Umbrella motion of 4-bromoaniline

Let x measure the pyramidal distortion at N in 4-bromoaniline (SMILES Nc1ccc(Br)cc1), as mass-weighted distance from planarity along a relaxed path, in units of 0.62 √u Å. In cm⁻¹, on the whole line,

H = −43.9 d²/dx² + V, V = −1322.8x² + 894.8x⁴.

V was fitted to MP2/def2-TZVP energies for |x| ≤ 1.0 (rms error 4 cm⁻¹); the rounded numbers define H. Bound the lowest even and odd levels, E₀ and E₁, and their difference δ. All claims are about this model, not about experiment.

Bounds, including derived ones and any figure marked "at most", are rounded outwards (lower ones down, upper ones up). Widths, ratios and the percentage come from the printed numbers.

V has minima of −488.9 at x = ±0.860, with harmonic quantum 681.6. A tangent to V as a function of x² is an oscillator that lies under it:

V ≈ −503.3 + 19.4x² + 894.8(x² − 0.75)².

Dropping the last term gives E₀ ≥ −475, from −503.3 + √(43.9·19.4). That falls short of the best upper bound below by 95% of the zero-point energy, 277.4. The tangent at x² = 0.82 gives E₁ ≥ −363, from −601.7 + 3√(43.9·144.672).

Bazley and Fox keep part of what was dropped: R² ≥ RPR for any projector P. For that take

V = −7015.232 + 3688.08x² + 894.8(x² − 2.8)².

Its oscillator has states |n⟩ at −7015.232 + 402.376(2n + 1), and R = x² − 2.8 has ⟨n|R|n⟩ = 0.05455(2n + 1) − 2.8 and ⟨n + 2|R|n⟩ = 0.05455√((n + 1)(n + 2)). The rest of V is 894.8R². With P on the first N states of a given parity, only finitely many levels move. For N = 1, R|0⟩ = −2.745|0⟩ + 0.07715|2⟩, so the even block is

[131.69, −189.52; −189.52, −4998.02],

with lowest eigenvalue at least −5006; the first unmoved even level is −3394. The smaller of the two bounds E₀, and is still below the tangent bound. Upper ends in the table are Ritz values in the same N + 1 states.

N | E₀ | E₁ | δ | width/final δ | time
1 | [−5006, −32] | [−4205, 73] | [−4173, 5079] | 170 | 7 ms
2 | [−3407, −134] | [−2614, −85] | [−2480, 3322] | 110 | 7 ms
4 | [−349, −209] | [−160.9, −157.1] | [48, 192] | 2.7 | 9 ms
6 | [−211.68, −211.48] | [−158.03, −157.92] | [53.45, 53.76] | 0.0058 | 10 ms
8 | [−211.49127, −211.49096] | [−157.92827, −157.92775] | [53.56269, 53.56352] | 1.5×10⁻⁵ | 10 ms
10 | [−211.49097440, −211.49097340] | [−157.9277920, −157.9277891] | [53.563181, 53.563186] | 9.3×10⁻⁸ | 10 ms

The two brackets separate at N = 4. At N = 4 the lower bound on E₀ is off by at most 140 and the upper one by at most 2.5. The last row also gives E₂ in [226.63052, 226.63054] and E₃ in [544.15313, 544.15316]. Since E₀ < V(0) = 0, the ground state of 4-bromoaniline dips at planarity; the higher eigenvalues of the last row's matrices show that exactly 2 levels lie below the barrier. E₃ − E₂ is 5.9 times δ. The semiclassical estimate 681.6·exp(−0.996)/√(eπ) = 86.1, with the barrier integral at the harmonic level, is 1.61 times δ.

With the same V and other masses, and R chosen afresh for each:

change | kinetic coefficient | N | E₀ | δ | lower end/53.563181
D for H on N | 24.5 | 10 | [−261.773, −261.772] | [14.538, 14.539] | 0.271
T for H on N | 17.6 | 12 | [−289.973, −289.972] | [5.6386, 5.6387] | 0.105

Gaps and ratios use the printed bounds unless stated. Intermediate decimals and uncertified values are each rounded from full precision. The final bounds are the row N = 10, and the worked block is the row N = 1.